From DQ towards DQG, one inequality at a time: mercaptophosphaethyne (HSCP) with S–H at 2.7 Å, (8e, 7o)

The model geometry is planar Cs, with these bond lengths in Å: C–P 1.55; C–S 1.68; S–H 1.33. Angles: P–C–S 180°, H–S–C 100°. From there S–H is set to 2.7 Å, the pieces moving rigidly. H is the Coulomb Hamiltonian of 8 electrons in the 7 natural orbitals of a ¹A′ CASSCF/cc-pVDZ solution, with 15 inner orbitals (12 a′, 3 a″) kept full. This finite model is defined by its integrals in double precision, and its lower bounds say nothing about the continuum.

Orbitals (Cs labels; main atomic weights):
1 (a′): on P; P 3s 51%, P 3p 36%
2 (a″): π(C–P); P 3p 55%, C 2p 43%
3 (a′): in-plane π(C–P, C–S); C 2p 52%, P 3p 33%
4 (a′): σ(S–H); H 1s 48%, S 3p 40%
5 (a′): σ*(S–H); H 1s 51%, S 3p 37%
6 (a′): in-plane π*(C–P); C 2p 46%, P 3p 45%
7 (a″): π*(C–P); C 2p 50%, P 3p 44%

The determinant Φ with occupations |2222000⟩ lies at −776.4746 hartree. E is H's lowest singlet eigenvalue, in millihartree (mEh) from there, and −E will be called the correlation energy. Starting from the DQ lower bound, how much does each short violated inequality of type G buy?

Energy bounds are rounded outwards (lower ones down, upper ones up). The gaps and percentages that follow come from the printed numbers.

⟨H⟩ is linear in the one- and two-electron density matrices (the moments), so its minimum under conditions that every state obeys is a lower bound, here certified in interval arithmetic. The minimizing moments are called the optimum. With annihilators a, occupations n = a†a and their total N, ⟨B†B⟩ ≥ 0 for any linear combination B of monomials aa (D), a†a† (Q) or a†a (G). The moments are spin-invariant, and obey the sum rules ⟨X(N − 8)⟩ = ⟨XS_z⟩ = 0 for X = 1 or a†a.

Full CI (260 ¹A′ functions) gives a state Ψ with the leading weights |2222000⟩ 0.656, |2220200⟩ 0.249, |2211110⟩ 0.020, |2022002⟩ 0.016, |2112011⟩ 0.014, |2202020⟩ 0.011 and occupations 1.989, 1.923, 1.920, 1.436, 0.562, 0.089, 0.081. Ψ proves E ≤ −170.58 and is numerically exact, so a lower bound's gap to that is its own slack. DQ gives E ≥ −584.4, a gap of 243% of the correlation energy, and DQG gives E ≥ −181.20 (6.2%, in 0.1 s). Each step below finds a few monomials that expose a violation in the last optimum, imposes the condition on all their combinations (a small block of its matrix), and minimizes again. Progress is given as a share of the way from DQ to DQG. Moments are uncertified, and those of the DQ optimum include the occupations 1.978, 1.483, 1.419, 1.045, 1.014, 0.544, 0.517.

Step 1. The optimum violates G on orbitals 2 [π(C–P)], 4 [σ(S–H)], 5 [σ*(S–H)] and 7 [π*(C–P)]. Take B₁ = a†₄↑a₂↓ and B₂ = a†₅↑a₇↓.
rounded mean of | Ψ | DQ
B₁†B₁ = n₂↓(1−n₄↑) = n₂↓ − n₂↓n₄↑ | 0.270 | 0.266
B₂†B₂ = (1−n₅↑)n₇↓ = n₇↓ − n₅↑n₇↓ | 0.029 | 0.046
B₁†B₂ = a†₂↓a₄↑a†₅↑a₇↓ = a†₂↓a†₅↑a₇↓a₄↑ | 0.006 | −0.330
In the last column the cross term's size exceeds the Cauchy–Schwarz limit √(0.266×0.046) = 0.111. For B = B₁ + B₂, ⟨B†B⟩ = 0.266 + 0.046 − 2×0.330 = −0.348, against 0.311 in Ψ. Then E ≥ −571.7, up by 12.7, and 3.1% of the way.

Step 2. The optimum violates G on orbitals 2 [π(C–P)], 4 [σ(S–H)], 5 [σ*(S–H)] and 7 [π*(C–P)]. Take B₁ = a†₅↑a₂↓ and B₂ = a†₄↑a₇↓.
rounded mean of | Ψ | after step 1
B₁†B₁ = n₂↓(1−n₅↑) = n₂↓ − n₂↓n₅↑ | 0.692 | 0.218
B₂†B₂ = (1−n₄↑)n₇↓ = n₇↓ − n₄↑n₇↓ | 0.012 | −0.020
B₁†B₂ = a†₂↓a₅↑a†₄↑a₇↓ = a†₂↓a†₄↑a₇↓a₅↑ | 0.007 | −0.214
The last column's −0.020 for B₂ is already impossible, and the cross term makes it worse. For B = B₁ + B₂, ⟨B†B⟩ = 0.218 − 0.020 − 2×0.214 = −0.230, against 0.718 in Ψ. Then E ≥ −562.5, up by 9.2, and 5.4% of the way.

Step 3. The optimum violates G on orbitals 3 [in-plane π(C–P, C–S)], 4 [σ(S–H)], 5 [σ*(S–H)] and 6 [in-plane π*(C–P)]. Take B₁ = a†₄↑a₃↓ and B₂ = a†₅↑a₆↓.
rounded mean of | Ψ | after step 2
B₁†B₁ = n₃↓(1−n₄↑) = n₃↓ − n₃↓n₄↑ | 0.264 | 0.291
B₂†B₂ = (1−n₅↑)n₆↓ = n₆↓ − n₅↑n₆↓ | 0.026 | 0.080
B₁†B₂ = a†₃↓a₄↑a†₅↑a₆↓ = a†₃↓a†₅↑a₆↓a₄↑ | −0.026 | 0.320
In the last column the cross term's size exceeds the Cauchy–Schwarz limit √(0.291×0.080) = 0.153. For B = B₁ − B₂, ⟨B†B⟩ = 0.291 + 0.080 − 2×0.320 = −0.269, against 0.342 in Ψ. Then E ≥ −553.2, up by 9.3, and 7.7% of the way.

Step 4. The optimum violates G on orbitals 6 [in-plane π*(C–P)] and 7 [π*(C–P)]. Take B₁ = a†₇↑a₆↑ and B₂ = a†₇↓a₆↓.
rounded mean of | Ψ | after step 3
B₁†B₁ = n₆↑(1−n₇↑) = n₆↑ − n₆↑n₇↑ | 0.039 | −0.034
B₂†B₂ = n₆↓(1−n₇↓) = n₆↓ − n₆↓n₇↓ | 0.039 | −0.034
B₁†B₂ = a†₆↑a₇↑a†₇↓a₆↓ = −a†₆↑a†₇↓a₇↑a₆↓ | 0.006 | −0.095
The last column's −0.034 for B₁ is already impossible, and the cross term makes it worse. For B = B₁ + B₂, ⟨B†B⟩ = −0.034 − 0.034 − 2×0.095 = −0.258, against 0.090 in Ψ. Then E ≥ −550.6, up by 2.6, and 8.4% of the way.

Step 5. The optimum violates G on orbitals 2 [π(C–P)] and 3 [in-plane π(C–P, C–S)]. Take B₁ = a†₂↑a₃↑ and B₂ = a†₂↓a₃↓.
rounded mean of | Ψ | after step 4
B₁†B₁ = (1−n₂↑)n₃↑ = n₃↑ − n₂↑n₃↑ | 0.033 | 0.006
B₂†B₂ = (1−n₂↓)n₃↓ = n₃↓ − n₂↓n₃↓ | 0.033 | 0.006
B₁†B₂ = a†₃↑a₂↑a†₂↓a₃↓ = −a†₂↓a†₃↑a₃↓a₂↑ | 0.005 | −0.065
In the last column the cross term's size exceeds the Cauchy–Schwarz limit √(0.006×0.006) = 0.006. For B = B₁ + B₂, ⟨B†B⟩ = 0.006 + 0.006 − 2×0.065 = −0.118, against 0.076 in Ψ. Then E ≥ −550.1, up by 0.5, and 8.5% of the way.

Step 6. The optimum violates G on orbitals 4 [σ(S–H)], 5 [σ*(S–H)] and 7 [π*(C–P)]. Take B₁ = a†₄↑a₇↓ and B₂ = a†₅↑a₇↓.
rounded mean of | Ψ | after step 5
B₁†B₁ = (1−n₄↑)n₇↓ = n₇↓ − n₄↑n₇↓ | 0.012 | 0.071
B₂†B₂ = (1−n₅↑)n₇↓ = n₇↓ − n₅↑n₇↓ | 0.029 | 0.058
B₁†B₂ = −n₇↓a†₅↑a₄↑ | 0.000 | 0.127
In the last column the cross term's size exceeds the Cauchy–Schwarz limit √(0.071×0.058) = 0.064. For B = B₁ − B₂, ⟨B†B⟩ = 0.071 + 0.058 − 2×0.127 = −0.125, against 0.041 in Ψ. Then E ≥ −549.6, up by 0.5, and 8.6% of the way.

Step 7. The optimum violates G on orbitals 2 [π(C–P)], 3 [in-plane π(C–P, C–S)], 6 [in-plane π*(C–P)] and 7 [π*(C–P)]. Take B₁ = a†₆↑a₃↑, B₂ = a†₇↓a₂↓ and B₃ = a†₂↑a₇↑.
rounded mean of | Ψ | after step 6
B₁†B₁ = n₃↑(1−n₆↑) = n₃↑ − n₃↑n₆↑ | 0.946 | 0.705
B₂†B₂ = n₂↓(1−n₇↓) = n₂↓ − n₂↓n₇↓ | 0.958 | 0.654
B₃†B₃ = (1−n₂↑)n₇↑ = n₇↑ − n₂↑n₇↑ | 0.037 | 0.174
B₁†B₂ = a†₃↑a₆↑a†₇↓a₂↓ = −a†₃↑a†₇↓a₆↑a₂↓ | −0.014 | −0.017
B₁†B₃ = a†₃↑a₆↑a†₂↑a₇↑ = −a†₂↑a†₃↑a₇↑a₆↑ | 0.049 | 0.342
B₂†B₃ = a†₂↓a₇↓a†₂↑a₇↑ = a†₂↑a†₂↓a₇↓a₇↑ | −0.151 | −0.346
For B = B₁ − B₂ − 2B₃, the last column gives ⟨B†B⟩ = 0.705 + 0.654 + 4×0.174 + 2×0.017 − 4×0.342 − 4×0.346 = −0.663, against 1.280 in Ψ. Then E ≥ −548.1, up by 1.5, and 9.0% of the way.

Step 8. The optimum violates G on orbitals 2 [π(C–P)], 3 [in-plane π(C–P, C–S)], 4 [σ(S–H)], 6 [in-plane π*(C–P)] and 7 [π*(C–P)]. Take B₁ = a†₇↑a₂↑, B₂ = a†₃↑a₆↑ and B₃ = a†₄↓a₆↓.
rounded mean of | Ψ | after step 7
B₁†B₁ = n₂↑(1−n₇↑) = n₂↑ − n₂↑n₇↑ | 0.958 | 0.741
B₂†B₂ = (1−n₃↑)n₆↑ = n₆↑ − n₃↑n₆↑ | 0.030 | 0.252
B₃†B₃ = (1−n₄↓)n₆↓ = n₆↓ − n₄↓n₆↓ | 0.020 | 0.101
B₁†B₂ = a†₂↑a₇↑a†₃↑a₆↑ = −a†₂↑a†₃↑a₇↑a₆↑ | 0.049 | 0.329
B₁†B₃ = a†₂↑a₇↑a†₄↓a₆↓ = −a†₂↑a†₄↓a₇↑a₆↓ | −0.026 | −0.140
B₂†B₃ = a†₆↑a₃↑a†₄↓a₆↓ = −a†₄↓a†₆↑a₆↓a₃↑ | −0.004 | 0.142
For B = B₁ − 2B₂ + 2B₃, the last column gives ⟨B†B⟩ = 0.741 + 4×0.252 + 4×0.101 − 4×0.329 − 4×0.140 − 8×0.142 = −0.859, against 0.890 in Ψ. Then E ≥ −547.5, up by 0.6, and 9.2% of the way.

Step 9. The optimum violates G on orbitals 2 [π(C–P)] and 5 [σ*(S–H)]. For B = a†₂↑a₅↓, B†B = (1−n₂↑)n₅↓ = n₅↓ − n₂↑n₅↓ has the mean 0.011 in Ψ, but −0.091 in that optimum. Then E ≥ −546.8, up by 0.7, and 9.3% of the way.

Step 10. The optimum violates G on orbitals 3 [in-plane π(C–P, C–S)], 4 [σ(S–H)], 5 [σ*(S–H)] and 6 [in-plane π*(C–P)]. Take B₁ = a†₅↑a₃↓ and B₂ = a†₄↑a₆↓.
rounded mean of | Ψ | after step 9
B₁†B₁ = n₃↓(1−n₅↑) = n₃↓ − n₃↓n₅↑ | 0.689 | 0.365
B₂†B₂ = (1−n₄↑)n₆↓ = n₆↓ − n₄↑n₆↓ | 0.012 | 0.014
B₁†B₂ = a†₃↓a₅↑a†₄↑a₆↓ = a†₃↓a†₄↑a₆↓a₅↑ | −0.036 | 0.237
In the last column the cross term's size exceeds the Cauchy–Schwarz limit √(0.365×0.014) = 0.071. For B = B₁ − 2B₂, ⟨B†B⟩ = 0.365 + 4×0.014 − 4×0.237 = −0.527, against 0.881 in Ψ. Then E ≥ −542.7, up by 4.1, and 10% of the way.

Some later steps, taken in the same way:
step | type | the block's lowest eigenvalue | E ≥ | of the way | gap over −E
15 | G | −0.094 | −530.3 | 13% | 211%
20 | G | −0.049 | −525.3 | 15% | 208%
30 | G | −0.035 | −518.6 | 16% | 204%
40 | G | −0.015 | −514.6 | 17% | 202%

At step 10, withdrawing the block of step 1, 2, 3, 4, 5, 6, 7, 8, 9 or 10 would cost 14.1, 11.6, 6.1, 1.5, under 0.1, 1.3, 0.3, 0.3, 0.1 or 4.1 mEh. After step 40, the whole matrix still has an eigenvalue of −1.1 in G.